Delsarte–Yudin bounds for 53 particles on the sphere S² with the flat-topped repulsion exp(−(r/1.5)⁴)

N = 53 classical particles lie on the unit sphere in ℝ³, and r is the chord between two. The energy E sums exp(−(r/1.5)⁴) over all 1378 pairs, and E₀ is its minimum. Particles may coincide.

Bounds, including those on the energy's second difference in N, are rounded outwards (lower ones down, upper ones up). Gaps and the slack on the trial come from the printed bounds.

Write exp(−(r/1.5)⁴) as f(t), with t = x·y = 1 − r²/2. The zonal polynomials of S² are P₁ = t, P₂ = (3t² − 1)/2, P₃ = (5t³ − 3t)/2, P₄ = (35t⁴ − 30t² + 3)/8, P₅ = (63t⁵ − 70t³ + 15t)/8, … By the addition theorem, each structure factor S_k = 1 + (2/53) Σ_pairs P_k(t) is a sum of squares. For h = Σ c_k P_k,
E = 1404.5 c₀ − 26.5 h(1) + Σ_pairs (f − h) + 26.5 Σ_(k≥1) c_k S_k,
so E₀ ≥ 1404.5 c₀ − 26.5 h(1) if h ≤ f and c₁, c₂, … ≥ 0. Numerically f = 0.493 + 0.569 P₁ + 0.0544 P₂ − 0.0940 P₃ − 0.0284 P₄ + 0.00405 P₅ + 0.00281 P₆ + … The negative P₃ term rules out h = f.

Linear programs find h, and interval arithmetic proves h ≤ f. The dual optimum (uncertified) gives a particle w partners at each contact point t, and its first negative S_k shows the least degree worth trying next.
degree | t (w) with w ≥ 0.01 | f(t) | lower bound | next S_k ≤ −0.002 (k ≤ 30) | seconds
1 | −0.261 (42), 1 (10) | 0.285, 1 | 581.27 | S₂ = −5.7 | <0.01
2 | −0.333 (39.8), 1 (12.3) | 0.246, 1 | 583.175 | – | 0.02

The best of 300 descents puts the particles on 4 sites, to within r = 0.02: 1 site holding 14 and 3 sites holding 13. Pairs of sites lie at t = −0.346 (×3), −0.320 (×3). Its S_k start 0.0046, 0.044, 29, 14, 0.067, 21. Its verified energy gives 583.175 ≤ E₀ ≤ 583.327. Random positions average 678.74, so the correlation energy (the amount that the upper bound saves) is 95.41. Relative to the correlation energy, the gap is 2.2% at degree 1 and 0.16% at 2.

A short certificate is exactly
h = 0.43408 + 0.5415 P₁ + 0.0244 P₂,
with h ≤ f proved on 10 subintervals. It has h(1) = 0.99998 against f(1) = 1, so E₀ ≥ 583.165. Its slack on the trial is 0.162. From unrounded values, the S_k supply 58.3% of that, including S₁ (40.8%) and S₂ (17.5%). The table shares out the rest, assigning the trial's pairs to the nearest local minimum of f − h.
t | P₁, P₂ | f | h | pairs | share of slack
−0.333 | −0.333, −0.334 | 0.24562 | 0.24562 | 1053 | 37.6%
1 | 1, 1 | 1.00000 | 0.99998 | 325 | 4.1%

The same h gives E₀ ≥ 0.21704N² − 0.49999N for every N.
N | lower | trial's sites × occupancy | upper
51 | 539.021 | 3×13 + 1×12 | 539.174
52 | 560.87668 | 4×13 | 560.88583
53 | 583.165 | 1×14 + 3×13 | 583.327
54 | 605.889 | 2×14 + 2×13 | 606.096
55 | 629.046 | 3×14 + 1×13 | 629.201
With the best bounds for 53, this puts E₀(54) − 2E₀(53) + E₀(52) between 0.11 and 0.64.

Must particles come close? If all pairs have r ≥ r₀, h ≤ f is only needed there, and degree 30 gives E ≥ 583.240 for r₀ = 0.02 and E ≥ 583.587 for r₀ = 0.05. The last exceeds the upper bound, so every ground state has a pair with r < 0.05.